A lower bound worked in full for HBF⁻, (4e, 4o)

The model geometry is Cs, with these bond lengths in Å: B–F 1.39; B–H 1.32. Angle: H–B–F 102°. H is the Coulomb Hamiltonian of 4 electrons in the 4 natural orbitals of a ¹A′ CASSCF/def2-SVP solution, with 6 inner orbitals (6 a′) kept full.

Orbitals (Cs labels; main atomic weights; outer means beyond the valence shells):
1 (a″): F 2pπ
2 (a′): σ(B–F); F 2p 76%, B 2p 16%
3 (a′): σ*(B–F); B 2p 37%, B 2s 13%, non-valence 33%
4 (a″): partly outer F p

With E_pq = Σ_σ a†_pσ a_qσ, and leaving out the constant energy of the nuclei and inner orbitals, H = Σ h_pq E_pq + ½ Σ (pq|rs)(E_pq E_rs − δ_qr E_ps). The integrals below, rounded to whole millihartrees (mEh), define this finite model, whose lower bounds say nothing about the continuum. Those not related to them by permutation symmetry are zero.
h₁₁ = −2647, h₂₂ = −2890, h₃₃ = −1391, h₄₄ = −1214, h₁₄ = 627, h₂₃ = 617
(11|11) = 817, (22|22) = 869, (33|33) = 769, (44|44) = 598, (11|22) = 737, (11|33) = 667, (11|44) = 670, (22|33) = 785, (22|44) = 632, (33|44) = 607
(12|12) = 50, (13|13) = 27, (14|14) = 180, (23|23) = 212, (24|24) = 21, (34|34) = 44
(11|14) = −243, (11|23) = −210, (12|13) = −18, (12|24) = −11, (12|34) = 40, (13|24) = 23, (13|34) = −9, (14|22) = −193, (14|23) = 150, (14|33) = −163, (14|44) = −176, (22|23) = −211, (23|33) = −157, (23|44) = −143, (24|34) = −3

Enclose its lowest singlet energy E by a trial state and a certificate short enough to check.

Energy bounds are rounded outwards (lower ones down, upper ones up), and floors on eigenvalues and the certificate's constant are rounded down. Gaps come from the printed energies.

The determinant Φ with occupations |2200⟩ has E₀ = 2h₁₁ + 2h₂₂ + (11|11) + (22|22) + 4(11|22) − 2(12|12) = −6540. These orthogonal functions have its spin:
E₃₂E₄₁Φ, with squared norm 4 and coupling to Φ −2(13|24) + 4(14|23) = 554
E₃₂²Φ/2, with coupling to Φ (23|23) = 212, lies −2h₂₂ + 2h₃₃ − (22|22) + (33|33) − 4(11|22) + 4(11|33) + 2(12|12) − 2(13|13) = 2664 above it
E₄₁²Φ/2, with coupling to Φ (14|14) = 180
On Φ and these, H − E₀ has the lower triangle [0; 554, 11268; 212, 520, 2664; 180, 520, 0, 2285]. The coefficients 1, −0.04, −0.07, −0.07 give E ≤ −6540 − 51.0971/1.0162 ≤ −6590.28. Full CI, which is numerically exact, gives E ≤ −6592.437, so the correlation energy E₀ − E is 52.437 mEh.

On 4 electrons, H is a sum over pairs of K = (h + h′)/3 + v, where h and h′ act on the pair's two electrons and v is their repulsion. A singlet has on average 3 singlet and 3 triplet pairs. Each costs at least K's lowest eigenvalue for its spin (the D condition). The normalized pair 11 has 2×(−2647)/3 + 817 = −947.7, and 12 has (−2647 − 2890)/3 + 737 ± 50. Here are K's blocks, as rounded lower triangles, each with a floor on its eigenvalues that was proved by exact elimination.
Singlet 11, 14, 22, 23, 33, 44: [−947.7; −48.1, −437.0; 50.0, −15.6, −1057.7; −25.5, 63.0, −7.5, −430.0; 27.0, −12.7, 212.0, 68.8, −158.3; 180.0, 46.7, 21.0, −4.2, 44.0, −211.3] ≥ −1118.1
Singlet 12, 13, 24, 34: [−1058.7; −22.3, −652.0; 5.0, 190.0, −715.0; 173.0, 37.0, 59.7, −217.3] ≥ −1095.0
Triplet 12, 13, 24, 34: [−1158.7; 13.7, −706.0; −27.0, −110.0, −757.0; −127.0, −55.0, 65.7, −305.3] ≥ −1178.0
Triplet 14, 23: [−797.0; 17.0, −854.0] ≥ −858.7
So E ≥ −3×1118.1 − 3×1178.0 = −6888.3, a gap of 564% of the correlation energy.

Holes give the Q condition. The full shell has the Fock elements F₁₁ = −2647 + 817 + 2×737 − 50 + 2×667 − 27 + 2×670 − 180 = 2061, F₂₂ = −2890 + 869 + 2×737 − 50 + 2×785 − 212 + 2×632 − 21 = 2004, F₃₃ = −1391 + 769 + 2×667 − 27 + 2×785 − 212 + 2×607 − 44 = 3213, F₄₄ = −1214 + 598 + 2×670 − 180 + 2×632 − 21 + 2×607 − 44 = 2957, F₁₄ = −484 and F₂₃ = −436, and the energy tr(h + F) = 2093. Its 4 holes have −F for h and the same repulsion, and form 3 singlet and 3 triplet pairs.
Singlet 11, 14, 22, 23, 33, 44: [−557.0; −115.5, −822.7; 50.0, −15.6, −467.0; −25.5, 63.0, −92.9, −742.0; 27.0, −12.7, 212.0, −16.5, −1373.0; 180.0, −20.7, 21.0, −4.2, 44.0, −1373.3] ≥ −1451.0
Singlet 12, 13, 24, 34: [−568.0; −82.7, −1064.0; −42.7, 190.0, −1000.7; 173.0, −10.7, −0.7, −1405.7] ≥ −1440.2
Triplet 12, 13, 24, 34: [−668.0; −46.7, −1118.0; 20.7, −110.0, −1042.7; −127.0, −7.3, 5.3, −1493.7] ≥ −1513.4
Triplet 14, 23: [−1182.7; 17.0, −1166.0] ≥ −1193.3
So E ≥ 2093 − 3×1451.0 − 3×1513.4 = −6800.2, a gap of 396%.

Subtracting squares first does better. Let γ_pq = ⟨E_pq⟩ and Γ_pq,rs = Σ_στ ⟨a†_pσ a†_qτ a_sτ a_rσ⟩ = Γ_qp,sr = Γ_rs,pq in a real state, so that ⟨H⟩ = Σ h_pq γ_pq + ½ Σ (pr|qs) Γ_pq,rs. ‖B‖² is ⟨B†B⟩ summed over any spin components, and P†_pq = a†_p↑a†_q↓ + a†_q↑a†_p↓ (one term if p = q).
s₁ = ‖E₂₃ + 0.71E₁₄ + 0.14E₃₂ + 0.14E₄₁‖² = 0.0196γ₁₁ + 0.0196γ₂₂ + γ₃₃ + 0.5041γ₄₄ + 0.5237Γ₁₄,₄₁ + 1.0196Γ₂₃,₃₂ + 0.1988Γ₁₁,₄₄ + 0.4788Γ₁₂,₄₃ + 1.4592Γ₁₃,₄₂ + 0.28Γ₂₂,₃₃
s₂ = ‖E₃₄ + 0.82E₂₁ − 0.61E₂₄‖² = 0.6724γ₁₁ + 1.3721γ₄₄ − 1.0004γ₁₄ + 0.6724Γ₁₂,₂₁ + 0.3721Γ₂₄,₄₂ + Γ₃₄,₄₃ − 1.0004Γ₁₂,₂₄ + 1.64Γ₁₃,₂₄ − 1.22Γ₂₄,₄₃
s₃ = ‖P†₂₂ + 0.99P†₁₁ + 0.11P†₃₃ + 0.1P†₄₄‖² = 2.0022 − 0.9801γ₁₁ − γ₂₂ − 0.0121γ₃₃ − 0.01γ₄₄ + 0.49005Γ₁₁,₁₁ + 0.5Γ₂₂,₂₂ + 0.00605Γ₃₃,₃₃ + 0.005Γ₄₄,₄₄ + 0.99Γ₁₁,₂₂ + 0.1089Γ₁₁,₃₃ + 0.099Γ₁₁,₄₄ + 0.11Γ₂₂,₃₃ + 0.1Γ₂₂,₄₄ + 0.011Γ₃₃,₄₄
s₄ = ‖P†₁₁ − 0.19P†₁₄ + 0.08P†₄₄ − 0.08P†₂₃‖² = 1.0914 − 1.0361γ₁₁ − 0.0064γ₂₂ − 0.0064γ₃₃ − 0.0425γ₄₄ + 0.4104γ₁₄ + 0.5Γ₁₁,₁₁ + 0.0361Γ₁₄,₁₄ + 0.0361Γ₁₄,₄₁ + 0.0064Γ₂₃,₂₃ + 0.0064Γ₂₃,₃₂ + 0.0032Γ₄₄,₄₄ − 0.38Γ₁₁,₁₄ − 0.16Γ₁₁,₂₃ + 0.08Γ₁₁,₄₄ + 0.0304Γ₁₄,₂₃ + 0.0304Γ₁₄,₃₂ − 0.0304Γ₁₄,₄₄ − 0.0128Γ₂₃,₄₄
s₅ = ‖E₂₄ + 0.48E₂₁ + 0.22E₃₄‖² = 0.2304γ₁₁ + 1.0484γ₄₄ + 0.96γ₁₄ + 0.2304Γ₁₂,₂₁ + Γ₂₄,₄₂ + 0.0484Γ₃₄,₄₃ + 0.96Γ₁₂,₂₄ + 0.2112Γ₁₃,₂₄ + 0.44Γ₂₄,₄₃
s₆ = ‖P†₁₂ − 0.25P†₁₃ + 0.09P†₃₄‖² = 2.1412 − 1.0625γ₁₁ − γ₂₂ − 0.0706γ₃₃ − 0.0081γ₄₄ + 0.045γ₁₄ + 0.5γ₂₃ + Γ₁₂,₁₂ + Γ₁₂,₂₁ + 0.0625Γ₁₃,₁₃ + 0.0625Γ₁₃,₃₁ + 0.0081Γ₃₄,₃₄ + 0.0081Γ₃₄,₄₃ − 0.5Γ₁₂,₁₃ − 0.5Γ₁₂,₃₁ + 0.18Γ₁₂,₃₄ + 0.18Γ₁₂,₄₃ − 0.045Γ₁₃,₃₄ − 0.045Γ₁₃,₄₃
s₇ = ‖P†₂₂ − 0.73P†₂₃‖² = 2.0658 − 1.5329γ₂₂ − 0.5329γ₃₃ + 1.46γ₂₃ + 0.5Γ₂₂,₂₂ + 0.5329Γ₂₃,₂₃ + 0.5329Γ₂₃,₃₂ − 1.46Γ₂₂,₂₃
s₈ = ‖P†₁₁ − 0.99P†₂₂ + 0.06P†₄₄ − 0.06P†₃₃‖² = 1.9873 − γ₁₁ − 0.9801γ₂₂ − 0.0036γ₃₃ − 0.0036γ₄₄ + 0.5Γ₁₁,₁₁ + 0.49005Γ₂₂,₂₂ + 0.0018Γ₃₃,₃₃ + 0.0018Γ₄₄,₄₄ − 0.99Γ₁₁,₂₂ − 0.06Γ₁₁,₃₃ + 0.06Γ₁₁,₄₄ + 0.0594Γ₂₂,₃₃ − 0.0594Γ₂₂,₄₄ − 0.0036Γ₃₃,₄₄
s₉ = ‖E₁₄ − 0.71E₂₃ + 0.03E₃₂ + 0.02E₄₁‖² = 0.0004γ₁₁ + 0.0009γ₂₂ + 0.5041γ₃₃ + γ₄₄ + 1.0004Γ₁₄,₄₁ + 0.505Γ₂₃,₃₂ + 0.04Γ₁₁,₄₄ + 0.0316Γ₁₂,₄₃ − 1.4188Γ₁₃,₄₂ − 0.0426Γ₂₂,₃₃
s₁₀ = ‖P†₁₃ + 0.25P†₁₂ + 0.03P†₃₄‖² = 2.1268 − 1.0625γ₁₁ − 0.0625γ₂₂ − 1.0009γ₃₃ − 0.0009γ₄₄ − 0.06γ₁₄ − 0.5γ₂₃ + 0.0625Γ₁₂,₁₂ + 0.0625Γ₁₂,₂₁ + Γ₁₃,₁₃ + Γ₁₃,₃₁ + 0.0009Γ₃₄,₃₄ + 0.0009Γ₃₄,₄₃ + 0.5Γ₁₂,₁₃ + 0.5Γ₁₂,₃₁ + 0.015Γ₁₂,₃₄ + 0.015Γ₁₂,₄₃ + 0.06Γ₁₃,₃₄ + 0.06Γ₁₃,₄₃

In ⟨H⟩ − 490s₁ − 125.6s₂ − 154s₃ − 231s₄ − 96.2s₅ − 109.5s₆ − 23.6s₇ − 106s₈ − 128s₉ − 39s₁₀, these coefficients change:
constant: −2.0022×154 − 1.0914×231 − 2.1412×109.5 − 2.0658×23.6 − 1.9873×106 − 2.1268×39 ≥ −1137.27
γ₁₁: −2647 − 0.0196×490 − 0.6724×125.6 + 0.9801×154 + 1.0361×231 − 0.2304×96.2 + 1.0625×109.5 + 106 − 0.0004×128 + 1.0625×39 ≈ −2109.22
γ₂₂: −2890 − 0.0196×490 + 154 + 0.0064×231 + 109.5 + 1.5329×23.6 + 0.9801×106 − 0.0009×128 + 0.0625×39 ≈ −2492.24
γ₃₃: −1391 − 490 + 0.0121×154 + 0.0064×231 + 0.0706×109.5 + 0.5329×23.6 + 0.0036×106 − 0.5041×128 + 1.0009×39 ≈ −1882.46
γ₄₄: −1214 − 0.5041×490 − 1.3721×125.6 + 0.01×154 + 0.0425×231 − 1.0484×96.2 + 0.0081×109.5 + 0.0036×106 − 128 + 0.0009×39 ≈ −1849.54
γ₁₄: 1254 + 1.0004×125.6 − 0.4104×231 − 0.96×96.2 − 0.045×109.5 + 0.06×39 ≈ 1189.91
γ₂₃: 1234 − 0.5×109.5 − 1.46×23.6 + 0.5×39 ≈ 1164.29
Γ₁₁,₁₁: 408.5 − 0.49005×154 − 0.5×231 − 0.5×106 ≈ 164.53
Γ₁₂,₁₂: 737 − 109.5 − 0.0625×39 ≈ 625.06
Γ₁₂,₂₁: 50 − 0.6724×125.6 − 0.2304×96.2 − 109.5 − 0.0625×39 ≈ −168.56
Γ₁₃,₁₃: 667 − 0.0625×109.5 − 39 ≈ 621.16
Γ₁₃,₃₁: 27 − 0.0625×109.5 − 39 ≈ −18.84
Γ₁₄,₁₄: 670 − 0.0361×231 ≈ 661.66
Γ₁₄,₄₁: 180 − 0.5237×490 − 0.0361×231 − 1.0004×128 ≈ −213
Γ₂₂,₂₂: 434.5 − 0.5×154 − 0.5×23.6 − 0.49005×106 ≈ 293.75
Γ₂₃,₂₃: 785 − 0.0064×231 − 0.5329×23.6 ≈ 770.95
Γ₂₃,₃₂: 212 − 1.0196×490 − 0.0064×231 − 0.5329×23.6 − 0.505×128 ≈ −366.3
Γ₂₄,₄₂: 21 − 0.3721×125.6 − 96.2 ≈ −121.94
Γ₃₃,₃₃: 384.5 − 0.00605×154 − 0.0018×106 ≈ 383.38
Γ₃₄,₃₄: 607 − 0.0081×109.5 − 0.0009×39 ≈ 606.08
Γ₃₄,₄₃: 44 − 125.6 − 0.0484×96.2 − 0.0081×109.5 − 0.0009×39 ≈ −87.18
Γ₄₄,₄₄: 299 − 0.005×154 − 0.0032×231 − 0.0018×106 = 297.3
Γ₁₁,₁₄: −486 + 0.38×231 = −398.22
Γ₁₁,₂₂: 50 − 0.99×154 + 0.99×106 = 2.48
Γ₁₁,₂₃: −36 + 0.16×231 = 0.96
Γ₁₁,₃₃: 27 − 0.1089×154 + 0.06×106 ≈ 16.59
Γ₁₁,₄₄: 180 − 0.1988×490 − 0.099×154 − 0.08×231 − 0.06×106 − 0.04×128 ≈ 37.38
Γ₁₂,₁₃: −420 + 0.5×109.5 − 0.5×39 = −384.75
Γ₁₂,₂₄: −22 + 1.0004×125.6 − 0.96×96.2 ≈ 11.3
Γ₁₂,₃₁: −36 + 0.5×109.5 − 0.5×39 = −0.75
Γ₁₂,₃₄: 46 − 0.18×109.5 − 0.015×39 ≈ 25.71
Γ₁₂,₄₃: 300 − 0.4788×490 − 0.18×109.5 − 0.0316×128 − 0.015×39 ≈ 41.05
Γ₁₃,₂₄: 80 − 1.64×125.6 − 0.2112×96.2 ≈ −146.3
Γ₁₃,₃₄: −18 + 0.045×109.5 − 0.06×39 ≈ −15.41
Γ₁₃,₄₂: 300 − 1.4592×490 + 1.4188×128 ≈ −233.4
Γ₁₃,₄₃: −326 + 0.045×109.5 − 0.06×39 ≈ −323.41
Γ₁₄,₂₃: 80 − 0.0304×231 ≈ 72.98
Γ₁₄,₃₂: 46 − 0.0304×231 ≈ 38.98
Γ₁₄,₄₄: −352 + 0.0304×231 ≈ −344.98
Γ₂₂,₂₃: −422 + 1.46×23.6 ≈ −387.54
Γ₂₂,₃₃: 212 − 0.28×490 − 0.11×154 − 0.0594×106 + 0.0426×128 ≈ 57.02
Γ₂₂,₄₄: 21 − 0.1×154 + 0.0594×106 ≈ 11.9
Γ₂₃,₄₄: −6 + 0.0128×231 ≈ −3.04
Γ₂₄,₄₃: −6 + 1.22×125.6 − 0.44×96.2 ≈ 104.9
Γ₃₃,₄₄: 44 − 0.011×154 + 0.0036×106 ≈ 42.69
Sharing each, unrounded, among its equal moments gives new integrals, and a new K.
Singlet 11, 14, 22, 23, 33, 44: [−1077.08; −1.12, −870.93; 2.48, −15.56, −1073.98; 0.68, 55.98, 0.39, −1053.59; 16.59, −12.73, 57.02, 52.40, −488.22; 37.38, 36.53, 11.90, −2.15, 42.69, −638.43] ≥ −1080.72
Singlet 12, 13, 24, 34: [−1077.31; 1.30, −728.25; 10.97, −189.85, −937.19; 33.38, 28.91, 103.50, −725.10] ≥ −1080.65
Triplet 12, 13, 24, 34: [−740.20; 2.05, −690.56; 0.33, 43.55, −693.32; −7.67, −44.32, −1.40, −550.74] ≥ −740.52
Triplet 14, 23: [−444.92; 17.00, −320.99] ≥ −447.22
So E ≥ −1137.27 − 3×1080.72 − 3×740.52 = −6600.99, a gap of 16%, and with the short trial state −6600.99 ≤ E ≤ −6590.28.

What each square buys, with the weights optimized afresh each time:
square | E ≥ with those up to it | E ≥ with all but it
s₁ | −6791.9 | −6725.0
s₂ | −6759.6 | −6615.6
s₃ | −6710.0 | −6695.0
s₄ | −6642.0 | −6640.8
s₅ | −6619.0 | −6616.4
s₆ | −6615.0 | −6616.4
s₇ | −6606.2 | −6607.0
s₈ | −6602.4 | −6606.2
s₉ | −6601.8 | −6602.4
s₁₀ | −6600.7 | −6601.8

A semidefinite program over all squares of aa, a†a† and a†a (DQG) certifies −6593.033 (a gap of 1.1%, in 0.03 s). Adding T1 and T2′, the sums of two squares of cubic operators whose three-electron terms cancel, gives −6592.537 (a gap of 0.19%, in 0.07 s).